Is there a complete gap above band 1 of a tetragonal lattice with space group P4/mmm?

An atom in the infinite continuum has H = −∇² + V with

V = 0.5 (cos x + cos y) − 0.5 (cos x cos z + cos y cos z).

The coordinates are the phases bᵢ·r of the cell's reciprocal basis, so ∇² = ∂x² + ∂y² + 0.75∂z², with energies in units of ħ²b₁²/2m. Reciprocal vectors G = (h, j, l) have integer entries, and |G|² = h² + j² + 0.75l². Bound Δ = min E₂(k) − max E₁(k), over the whole Brillouin zone of the primitive cell.

Bounds are rounded outwards (lower ones down, upper ones up), and squared distances are rounded up. Percentages and bounds on Δ come from the printed numbers, unless marked “before rounding” or “by slope”.

Term by term, V ≥ v = −(0.5×2 + 0.5×2) = −2.

Symmetry and time reversal leave 1/16 of the zone, a polyhedron with corners Γ = (0, 0, 0), Z = (0, 0, 1/2), X = (1/2, 0, 0), R = (1/2, 0, 1/2), M = (1/2, 1/2, 0) and A = (1/2, 1/2, 1/2), where |k|² ≤ 11/16. Plane waves up to a cutoff give upper bounds. On the rest H(k) ≥ d(G) = (|G| − |k|max)² − 2. If every d exceeds 0.5, subtracting Σ V|G⟩⟨G|V/(d − 0.5) over them (Schur) gives a lower matrix, whose levels below 0.5 are lower bounds at every k. Where a coarse search puts the edges, the two matrices give:

G² up to | waves | least d | E₁ at A | E₂ at Z
3 | 29 | (√4 − 0.829)² − 2 ≈ −0.6 | ≤ −0.152, no lower bound | ≤ 0.109, no lower bound
5.75 | 81 | (√6.75 − 0.829)² − 2 ≈ 1.1 | [−0.257, −0.232] | [0.0848, 0.0894]
9.75 | 147 | (√10 − 0.829)² − 2 ≈ 3.4 | [−0.2392, −0.2378] | [0.088546, 0.088611]
14.75 | 277 | (√15.75 − 0.829)² − 2 ≈ 7.9 | [−0.238481, −0.238470] | [0.088582, 0.088584]

With 277 waves, the symmetry points and corners show that Δ ≤ 0.089 + 0.239 = 0.328:

k | levels for V = 0 | E₁ | E₂
Γ | 0, 3/4 (×2) | [−0.382, −0.381] | [0.436, 0.437]
Z | 3/16 (×2) | [−0.330, −0.329] | [0.088, 0.089]
X | 1/4 (×2) | [−0.325, −0.324] | [0.311, 0.312]
R | 7/16 (×4) | [−0.284, −0.283] | [0.222, 0.223]
M | 1/2 (×4) | [−0.272, −0.271] | [0.402, 0.403]
A | 11/16 (×8) | [−0.239, −0.238] | [0.348, 0.349]

In between, use that H(k) − |k|² is affine in k. Cut the domain into eight cells and freeze the lowest state of each centre. Its energy is at least E₁ and convex in k, so the corners prove E₁ ≤ −0.104:

corners (worst 6 cells) | top Ritz value there
(1/4, 1/4, 1/4), X, M, A | −0.257, −0.217, −0.201, −0.104
Γ, X, M, (1/4, 1/4, 1/4) | −0.276, −0.253, −0.117, −0.287
Γ, Z, R, (1/4, 1/4, 1/4) | −0.296, −0.267, −0.136, −0.281
(1/4, 1/4, 1/4), (1/4, 1/4, 1/2), R, A | −0.254, −0.264, −0.209, −0.137
(1/4, 1/4, 1/4), (1/2, 1/4, 1/4), R, A | −0.248, −0.263, −0.213, −0.140
Γ, X, R, (1/4, 1/4, 1/4) | −0.280, −0.260, −0.153, −0.281

For E₂, cut the domain afresh, and in each cell add to the lower matrix a large multiple of the projector on the centre's lowest state. That has rank one, so the least eigenvalue μ is still at most E₂. For any point c, μ − |k − c|² is concave in k, so its least value at the corners bounds the whole cell. With rounded entries this gives E₂ ≥ 0.055:

corners (worst 6 cells) | μ there | c | squared distance to c | least difference
(1/4, 0, 1/4), Z, R, (1/4, 1/4, 1/4) | 0.231, 0.072, 0.200, 0.279 | (0.12, 0, 0.5) | 0.064, 0.015, 0.145, 0.127 | 0.055
(0, 0, 1/4), Z, (1/4, 0, 1/4), (1/8, 1/8, 3/8) | 0.193, 0.062, 0.240, 0.142 | Z | 0.047, 0, 0.110, 0.043 | 0.062
(1/4, 1/4, 1/4), Z, R, (1/4, 1/4, 1/2) | 0.259, 0.084, 0.216, 0.184 | (0.12, 0, 0.5) | 0.127, 0.015, 0.145, 0.080 | 0.069
Γ, X, R, A | 0.403, 0.290, 0.167, 0.254 | (0.38, 0.16, 0.38) | 0.279, 0.149, 0.051, 0.141 | 0.113
Γ, X, M, A | 0.418, 0.290, 0.317, 0.228 | (0.38, 0.29, 0.29) | 0.292, 0.162, 0.122, 0.092 | 0.126
(0, 0, 1/4), (1/8, 1/8, 3/8), (1/4, 0, 1/4), (1/4, 1/4, 1/4) | 0.199, 0.137, 0.243, 0.287 | (1/8, 1/8, 3/8) | 0.043, 0, 0.043, 0.043 | 0.137

Conversely, E₁ ≥ −0.238481 at A and E₂ ≤ 0.088584 at Z, so Δ ≤ 0.327065. The slack is the distance to that, as a share of its size. Now bisect the worst cell repeatedly, each half keeping its parent's bound if that is better. Here the corner values and distances aren't rounded. For comparison, the last column uses only that √(E + 2) has slope at most 1 in k, with at least as many cells.

cells | max E₁ ≤ | min E₂ ≥ | Δ ≥ | slack | time | Δ ≥, by slope
3 + 3 | −0.007 | 0.033 | 0.040 | 88% | 0.2 s | −2.091
8 + 8 | −0.104 | 0.057 | 0.161 | 51% | 0.6 s | −1.435
40 + 40 | −0.222 | 0.088 | 0.310 | 5.2% | 3.6 s | −0.654
200 + 40 | −0.23847 | 0.08845 | 0.32692 | 0.044% | 6.3 s | −0.146

So 0.32692 ≤ Δ ≤ 0.327065, and the gap is complete. Before rounding, the cutoff's uncertainty in the two levels behind the upper bound makes up 7.3% of this interval. Discarding the cells whose bounds rule them out puts the maximum within 0.023 of A and the minimum within 0.089 of Z, up to symmetry, so the gap is indirect.

The same proof at other depths gives:

V scaled by | max E₁ | min E₂ | Δ
0.25 | [0.488, 0.489] | [0.181, 0.182] | [−0.308, −0.306]
0.5 | [0.266, 0.267] | [0.164, 0.165] | [−0.103, −0.101]
0.75 | [0.023, 0.024] | [0.133, 0.135] | [0.109, 0.112]
1 | [−0.238481, −0.23847] | [0.08845, 0.088584] | [0.32692, 0.327065]

The gap opens between 0.5 and 0.75 times this depth.